Casimir bounds for Cr₁₆ as a polyhedron of 16 triangles and 6 quadrilaterals

All 16 sites are Cr³⁺ (s = 3/2). H = Σ J Sᵢ·Sⱼ over 36 bonds (model values, cm⁻¹):
J = 20 on the path 1–2–…–16, 1–3, 1–4, 1–15, 2–8, 2–15, 3–8, 4–6, 4–13, 4–16, 5–7, 5–12, 6–8, 7–12, 8–10, 9–11, 9–12, 10–15, 11–15, 12–14, 13–16, 14–16
Bound E₀, the lowest of its 4.3×10⁹ energies, by splitting H into solvable pieces.

Bounds, including those in the coupled state's steps, are rounded outwards (lower ones down, upper ones up). Gaps, the slack and its shares come from the printed numbers.

If H is a sum of pieces, E₀ is at least the sum of their lowest eigenvalues. S(A) sums the spins on the sites A, so S(A)² = Σ s(s+1) + 2Σ Sᵢ·Sⱼ. Two such spins of sizes a and b, coupled to c (written a ⊗ b → c), have S(A)·S(B) = [c(c+1) − a(a+1) − b(b+1)]/2. Images are under the 24 symmetries generated by (2 3)(4 15)(5 11)(6 10)(7 9)(13 14), (1 2)(4 8)(5 7)(9 13)(10 16)(11 14) and (1 5)(2 7)(3 6)(9 10)(12 15)(13 16).

Minimizing each bond, E₀ ≥ −36×20×(3/2)×(3/2 + 1) = −2700. That would need S₄·S(1,3,5,6,13,16) = −6×3.75 = −22.5, below its minimum −15.

A star is a site with some of its neighbours. A linear program shares the couplings among stars:
  10 S₄·S(1,3,5,6,13,16) ≥ −10×(3/2)×(9 + 1) = −150 [4 images]
  10 S₁·S(2,3,4,15) ≥ −10×(3/2)×(6 + 1) = −105 [12 images]
Pairs in several pieces get their full J: 2×10 = 20 on 1–2, 1–4 (and pairs equivalent by symmetry). So E₀ ≥ −4×150 − 12×105 = −1860. No weights do better: ⟨Sᵢ·Sⱼ⟩ = −2.75 on 1–2; −2.5 on 1–4 (and images) obeys all such inequalities at this energy. But it makes S(1,2,3)² = 11.25 + 2×(−3×2.75) = −5.25, below its minimum 0.75.

Adding triangles:
  10 S(1,2,15)² ≥ 10×(1/2)×(3/2) = 7.5 [12 images]
Subtract the squares' s(s+1) terms, 360×3.75 = 1350. So E₀ ≥ 12×7.5 − 1350 = −1260. Bicliques such as S(1,2)·S(3,15) gain nothing.

S(A)², S(B)² and S(A)·S(B) commute, so mixed pieces are solvable too, bonded or not:
  8.8 S₄·S(1,3,5,6,13,16) + 1.1 S(1,3,5,6,13,16)² is least at 3/2 ⊗ 6 → 9/2: 8.8×(−10.5) + 1.1×42 = −46.2 [4 images]
  −0.7 S₁·S(4,5,6,8,16) + 0.15 S(4,5,6,8,16)² is least at 3/2 ⊗ 7/2 → 5: −0.7×5.25 + 0.15×15.75 = −1.3125 [24 images]
  −0.3 S(1,2,4)·S(7,8,10) + 0.1 S(1,2,4)² + 0.15 S(7,8,10)² is least at 9/2 ⊗ 9/2 → 9: −0.3×20.25 + 0.1×24.75 + 0.15×24.75 = 0.1125 [24 images]
  −0.6 S(1,2,15)·S(4,6,11) + 0.6 S(1,2,15)² + 0.1 S(4,6,11)² is least at 1/2 ⊗ 3/2 → 2: −0.6×0.75 + 0.6×0.75 + 0.1×3.75 = 0.375 [24 images]
  −0.2 S(1,2,15)·S(4,13,16) + 0.1 S(1,2,15)² + 0.1 S(4,13,16)² is least at 1/2 ⊗ 1/2 → 1: −0.2×0.25 + 0.1×0.75 + 0.1×0.75 = 0.1 [12 images]
  −0.3 S₄·S(1,7,12,14,15) + 0.1 S(1,7,12,14,15)² is least at 3/2 ⊗ 3/2 → 3: −0.3×2.25 + 0.1×3.75 = −0.3 [24 images]
  5.9 S₁·S(2,3,4,15) + 1.1 S(2,3,4,15)² is least at 3/2 ⊗ 4 → 5/2: 5.9×(−7.5) + 1.1×20 = −22.25 [12 images]
Pairs in several pieces get their full J: 2×5.9 + 2×2.2 + 2×1.2 + 2×0.3 + 4×0.2 = 20 on 1–2; 8.8 + 5.9 + 2.2 + 2×1.2 + 6×0.3 + 8×0.2 − 0.2 − 2×0.3 − 2×0.6 − 0.7 = 20 on 1–4; 2.2 + 2×0.3 + 2×0.2 − 2×0.3 − 2×0.6 − 2×0.7 = 0 on 1–5; 2.2 + 2×0.3 + 0.2 − 0.2 − 0.3 − 3×0.6 − 0.7 = 0 on 1–6; 4×0.2 − 0.2 − 2×0.3 = 0 on 1–7; 2×2.2 + 2×0.3 + 2×0.2 − 2×0.2 − 8×0.3 − 2×0.6 − 2×0.7 = 0 on 1–8; 2×0.3 + 6×0.2 − 2×0.3 − 2×0.6 = 0 on 1–12; 2×2.2 − 2×0.2 − 4×0.3 − 4×0.7 = 0 on 1–16; 2×2.2 + 4×0.3 + 4×0.2 − 2×0.2 − 12×0.3 − 4×0.6 = 0 on 4–8 (and pairs equivalent by symmetry). Subtract the squares' s(s+1) terms, 184.8×3.75 = 693. So E₀ ≥ −4×46.2 − 24×1.3125 + 24×0.1125 + 24×0.375 + 12×0.1 − 24×0.3 − 12×22.25 − 693 = −1170.6.

Any state's mean energy bounds E₀ from above. A collinear state with 2, 4, 7, 9, 10, 14 down frustrates 1–3, 1–15, 3–8, 5–6, 5–12, 6–8, 9–10, 11–12, 11–15, 12–13, 13–16, 15–16 and gives −24×45 + 12×45 = −540. In a coupled state Sᵢ acts as gᵢS(A) (projection theorem), with g = 1 at first. Joining A to B adds the energy K times the product S(A)·S(B), where K = Σ J gᵢgⱼ over the bonds between them:
  Align S(1,5,8) to 9/2: g = 1/3.
  Align S(2,4,7,10) to 6: g = 1/4.
  Align S(3,6) to 3: g = 1/2.
  Align S(12,16) to 3: g = 1/2.
  S(12,16) with S₁₃, 3 ⊗ 3/2 → 5/2: product (8.75 − 12 − 3.75)/2 = −3.5, K = 2×20×(1/2) = 20, energy −70; g scales by (12 − 3.5)/8.75 = 34/35 and 1/35.
  S(12,13,16) with S₁₅, 5/2 ⊗ 3/2 → 4: product (20 − 8.75 − 3.75)/2 = 3.75, K = 20×(17/35) = 68/7, energy 255/7; g scales by (8.75 + 3.75)/20 = 5/8 and 3/8.
  S(12,13,15,16) with S₁₄, 4 ⊗ 3/2 → 5/2: product (8.75 − 20 − 3.75)/2 = −7.5, K = 2×20×(17/56) + 20×(1/56) + 20×(3/8) = 20, energy −150; g scales by (20 − 7.5)/8.75 = 10/7 and −3/7.
  S₉ with S(12…16), 3/2 ⊗ 5/2 → 4: product (20 − 3.75 − 8.75)/2 = 3.75, K = 20×(85/196) = 425/49, energy 6375/196; g scales by (3.75 + 3.75)/20 = 3/8 and 5/8.
  S(1,5,8) with S(2,4,7,10), 9/2 ⊗ 6 → 11/2: product (35.75 − 24.75 − 42)/2 = −15.5, K = 7×20×(1/4)×(1/3) = 35/3, energy −1085/6; g scales by (24.75 − 15.5)/35.75 = 37/143 and 106/143.
  S(1,2,4,5,7,8,10) with S(3,6), 11/2 ⊗ 3 → 5/2: product (8.75 − 35.75 − 12)/2 = −19.5, K = 4×20×(37/429)×(1/2) + 4×20×(53/286)×(1/2) = 4660/429, energy −2330/11; g scales by (35.75 − 19.5)/8.75 = 13/7 and −6/7.
  S(9,12…16) with S₁₁, 4 ⊗ 3/2 → 5/2: product (8.75 − 20 − 3.75)/2 = −7.5, K = 20×(3/8) + 20×(425/1568) + 20×(75/224) = 3845/196, energy < −147.130; g scales by (20 − 7.5)/8.75 = 10/7 and −3/7.
  S(1…8,10) with S(9,11…16), 5/2 ⊗ 5/2 → 0: product (0 − 8.75 − 8.75)/2 = −8.75, K > 17.2980, energy < −151.357.
So E₀ ≤ −70 + 255/7 − 150 + 6375/196 − 1085/6 − 2330/11 − 147.130 − 151.357 < −842.18, with S = 0.

method | certified E₀ | relative gap to −986.96
36 bonds | ≥ −2700.00 | 174%
+ 360 stars | ≥ −1860.00 | 88%
+ 16 triangles | ≥ −1260.00 | 28%
+ 18 bicliques | ≥ −1260.00 | 28%
124 pieces as above | ≥ −1170.60 | 19%
best mixed pieces found on pairs, ≤ 6 connected sites, stars or bicliques (0.2 s) | ≥ −1166.82 | 18%
SDP, ⟨O†O⟩ ≥ 0 for O linear in the spins (9 moments, <0.1 s) | ≥ −1349.17 | 37%
SDP, O quadratic (357 moments, 0.5 s) | ≥ −1040.73 | 5.4%
collinear | ≤ −540.00 | 45%
coupled | ≤ −842.18 | 15%
matrix-product state (80 multiplets kept, S = 0, 4 s) | ≤ −986.96 | 0

Uncertified ⟨Sᵢ·Sⱼ⟩, averaged over images, in the matrix-product state (coupled state in brackets): −1.40 (−1.26) on 1–2, −1.36 (−1.12) on 1–4. The last split's slack, −986.96 + 1170.6 = 183.64, divides among its pieces by how far their means in that state (from unrounded correlations) exceed their minima:
piece | mean | minimum | share with images
−0.6 S(1,2,15)·S(4,6,11) + 0.6 S(1,2,15)² + 0.1 S(4,6,11)² | 2.74 | 0.375 | 31%
5.9 S₁·S(2,3,4,15) + 1.1 S(2,3,4,15)² | −18.6 | −22.25 | 24%
−0.7 S₁·S(4,5,6,8,16) + 0.15 S(4,5,6,8,16)² | −0.3 | −1.3125 | 13%
−0.3 S(1,2,4)·S(7,8,10) + 0.1 S(1,2,4)² + 0.15 S(7,8,10)² | 0.99 | 0.1125 | 11%
−0.3 S₄·S(1,7,12,14,15) + 0.1 S(1,7,12,14,15)² | 0.37 | −0.3 | 9%
8.8 S₄·S(1,3,5,6,13,16) + 1.1 S(1,3,5,6,13,16)² | −42.7 | −46.2 | 8%
−0.2 S(1,2,15)·S(4,13,16) + 0.1 S(1,2,15)² + 0.1 S(4,13,16)² | 0.71 | 0.1 | 4%